Density-matrix bounds for HPO⁻ as the P–O bond stretches, (7e, 6o)

The model geometry is Cs, with these bond lengths in Å: P–O 1.56; P–H 1.52. Angle: H–P–O 107°. From there P–O is set to r = 1.56, 1.9, 2.3, 2.7, 3.1 and 3.9 Å, the pieces moving rigidly. At each point H is the Coulomb Hamiltonian of 7 electrons in the 6 natural orbitals of a ²A″ CASSCF/def2-SVP solution, with 9 inner orbitals (8 a′, 1 a″) kept full. This finite model is defined by its integrals in double precision, and its lower bounds say nothing about the continuum.

Orbitals at 1.56 Å (Cs labels; main atomic weights):
1 (a″): π(P–O); O 2p 64%, P 3p 35%
2 (a′): σ(P–H); P 3p 41%, H 1s 41%
3 (a′): σ(P–O); O 2p 55%, P 3p 25%
4 (a″): π*(P–O); P 3p 64%, O 2p 34%
5 (a′): σ*(P–O, P–H); P 3p 38%, O 2p 17%, H 1s 17%
6 (a′): σ*(P–O, P–H); P 3p 53%, H 1s 23%, non-valence 13%

E(r) is H's lowest doublet eigenvalue, in millihartree (mEh) from −415.967 hartree. The correlation energy will mean its depth below Φ, the high-spin determinant of these orbitals with most weight in that state. How do the lower bounds hold up along this path, and what do they prove about its shape?

Energy bounds are rounded outwards (lower ones down, upper ones up). The gaps and percentages that follow come from the printed numbers.

⟨H⟩ is linear in the one- and two-electron density matrices (the moments), so its minimum under conditions that every state obeys is a lower bound, here certified in interval arithmetic. The minimizing moments are called the optimum. With annihilators a, occupations n = a†a and their total N, ⟨B†B⟩ ≥ 0 for any linear combination B of monomials aa (D), a†a† (Q) or a†a (G). For aaa (T1) or a†aa (T2), the three-electron terms cancel in ⟨B†B + BB†⟩ ≥ 0. With S_z = S = 1/2, the sum rules are ⟨X(N↑ − 4)⟩ = ⟨X(N↓ − 3)⟩ = ⟨XS₊⟩ = 0 for X = 1 or a†a.

Full CI gives the trial state Ψ (²A″), which is numerically exact, so the gaps below are the lower bounds' own slack.
r | natural occupations | weight of Φ | correlation energy | E ≤
1.56 Å | 1.99 1.98 1.97 1.01 0.03 0.02 | 0.97 | 48.6 | −48.408
1.9 Å | 1.97 1.96 1.92 1.04 0.08 0.03 | 0.93 | 78.3 | −14.454
2.3 Å | 1.97 1.97 1.86 1.03 0.14 0.03 | 0.90 | 81.8 | 38.981
2.7 Å | 1.99 1.97 1.71 1.01 0.29 0.03 | 0.81 | 98.0 | 71.946
3.1 Å | 2.00 1.97 1.47 1.00 0.53 0.03 | 0.65 | 142 | 88.89
3.9 Å | 2.00 1.97 1.14 1.00 0.86 0.03 | 0.45 | 230 | 98.97
At 3.9 Å, Φ is a poor reference. It may lie well above the Hartree–Fock determinant, which would make the relative gaps there look smaller.

Lower bounds, with each gap as a share of the correlation energy:
r | DQ | DQG | DQG+T1 | DQG+T1+T2
1.56 Å | −102.8 (112%) | −49.614 (2.5%) | −48.589 (0.37%) | −48.415 (0.014%)
1.9 Å | −153.5 (178%) | −18.93 (5.7%) | −15.241 (1.0%) | −14.484 (0.038%)
2.3 Å | −286 (397%) | 30.42 (10%) | 37.328 (2.0%) | 38.937 (0.054%)
2.7 Å | −382 (463%) | 59.54 (13%) | 68.55 (3.5%) | 71.878 (0.069%)
3.1 Å | −450 (380%) | 70.84 (13%) | 78.34 (7.4%) | 85.53 (2.4%)
3.9 Å | −523 (270%) | 68.7 (13%) | 76.0 (10%) | 82.33 (7.2%)
mean seconds | 0.1 | 0.2 | 0.4 | 2.2

Next is the DQG optimum, uncertified. An eigenvalue is the least value of a condition's mean square over B with coefficients of norm 1 (– if above −10⁻⁵). At 3.1 Å and 3.9 Å another doublet is so close that the optimum may resemble a mixture of states.
r | DQG gap | largest difference from Ψ's occupations | T1 eigenvalue | T2 eigenvalue | gap closed by T1
1.56 Å | 1.206 | 0.0017 | −0.0016 | −0.0026 | 85%
1.9 Å | 4.476 | 0.015 | −0.0069 | −0.0084 | 82%
2.3 Å | 8.561 | 0.044 | −0.022 | −0.023 | 81%
2.7 Å | 12.406 | 0.084 | −0.042 | −0.046 | 73%
3.1 Å | 18.05 | 0.23 | −0.048 | −0.061 | 42%
3.9 Å | 30.27 | 0.56 | −0.041 | −0.052 | 24%

At 1.56 Å, Ψ has the leading weights |222100⟩ 0.966, |121210⟩ 0.0080, |211111⟩ 0.0057 (digits are occupations of that point's natural orbitals, in order). The DQG optimum violates T1, for example on orbitals 1 [π(P–O)], 2 [σ(P–H)] and 4 [π*(P–O)]. For B = a₄↓a₂↓a₁↓ (braces are anticommutators), {B†, B} = n₁↓n₂↓n₄↓ + (1−n₁↓)(1−n₂↓)(1−n₄↓) = 1 − n₁↓ − n₂↓ − n₄↓ + n₁↓n₂↓ + n₁↓n₄↓ + n₂↓n₄↓ has the mean 0.0003 in Ψ, but −0.0010 in that optimum. Alone, this inequality gives E ≥ −49.597, closing 1.4% of the gap.

That optimum also violates T2, for example on orbitals 1 [π(P–O)], 4 [π*(P–O)] and 5 [σ*(P–O, P–H)]. For B = a†₅↓a₄↓a₁↓, {B†, B} = n₁↓n₄↓(1−n₅↓) + (1−n₁↓)(1−n₄↓)n₅↓ = n₅↓ + n₁↓n₄↓ − n₁↓n₅↓ − n₄↓n₅↓ has the mean 0.0010 in Ψ, but −0.0006 in that optimum. Alone, this inequality gives E ≥ −49.604, closing 0.8% of the gap.

At 3.9 Å, where the DQG gap is largest in mEh, Ψ has the leading weights |222100⟩ 0.447, |220120⟩ 0.305, |221110⟩ 0.232. The DQG optimum violates T1, for example on orbitals 3 [σ(P–O)], 4 [O 2pπ] and 5 [σ*(P–O)]. Take B₁ = a₅↓a₄↓a₄↑ and B₂ = a₄↓a₄↑a₃↓.
rounded mean of | Ψ | DQG
{B₁†, B₁} = n₄↑n₄↓n₅↓ + (1−n₄↑)(1−n₄↓)(1−n₅↓) = 1 − n₄↑ − n₄↓ − n₅↓ + n₄↑n₄↓ + n₄↑n₅↓ + n₄↓n₅↓ | 0.000 | 0.063
{B₂†, B₂} = n₃↓n₄↑n₄↓ + (1−n₃↓)(1−n₄↑)(1−n₄↓) | 0.000 | 0.059
{B₁†, B₂} = [n₄↑n₄↓ − (1−n₄↑)(1−n₄↓)]a†₅↓a₃↓ = −(1 − n₄↑ − n₄↓)a†₅↓a₃↓ | 0.000 | 0.097
In the last column the cross term's size exceeds the Cauchy–Schwarz limit √(0.063×0.059) = 0.061. For B = B₁ − B₂, ⟨B†B + BB†⟩ = 0.063 + 0.059 − 2×0.097 = −0.072, against 0.000 in Ψ. Alone, this 2×2 block gives E ≥ 69.6, closing 3.0% of the gap.

That optimum also violates T2, for example on orbitals 1 [P 3pπ], 3 [σ(P–O)], 4 [O 2pπ] and 5 [σ*(P–O)]. Take B₁ = a†₄↑a₃↓a₁↓ and B₂ = a†₄↑a₅↓a₁↓.
rounded mean of | Ψ | DQG
{B₁†, B₁} = n₁↓n₃↓(1−n₄↑) + (1−n₁↓)(1−n₃↓)n₄↑ = n₄↑ + n₁↓n₃↓ − n₁↓n₄↑ − n₃↓n₄↑ | 0.000 | 0.061
{B₂†, B₂} = n₁↓(1−n₄↑)n₅↓ + (1−n₁↓)n₄↑(1−n₅↓) | 0.000 | 0.058
{B₁†, B₂} = [n₁↓(1−n₄↑) − (1−n₁↓)n₄↑]a†₃↓a₅↓ = (n₁↓ − n₄↑)a†₃↓a₅↓ | 0.000 | −0.098
In the last column the cross term's size exceeds the Cauchy–Schwarz limit √(0.061×0.058) = 0.059. For B = B₁ + B₂, ⟨B†B + BB†⟩ = 0.061 + 0.058 − 2×0.098 = −0.077, against 0.000 in Ψ. Alone, this 2×2 block gives E ≥ 69.3, closing 2.0% of the gap.

One point's lower bound and another's upper bound enclose E(3.9 Å) − E(1.56 Å), which the trial energies put at 147.378.
conditions | at least | at most | width over that
DQG | 68.7 − (−48.408) = 117.108 | 98.97 − (−49.614) = 148.584 | 21%
DQG+T1 | 76.0 − (−48.408) = 124.408 | 98.97 − (−48.589) = 147.559 | 16%
DQG+T1+T2 | 82.33 − (−48.408) = 130.738 | 98.97 − (−48.415) = 147.385 | 11%
DQG proves that 1.56 Å is the lowest of these points in this orbital space, whereas DQ cannot rule out 1.9 Å, 2.3 Å, 2.7 Å, 3.1 Å or 3.9 Å.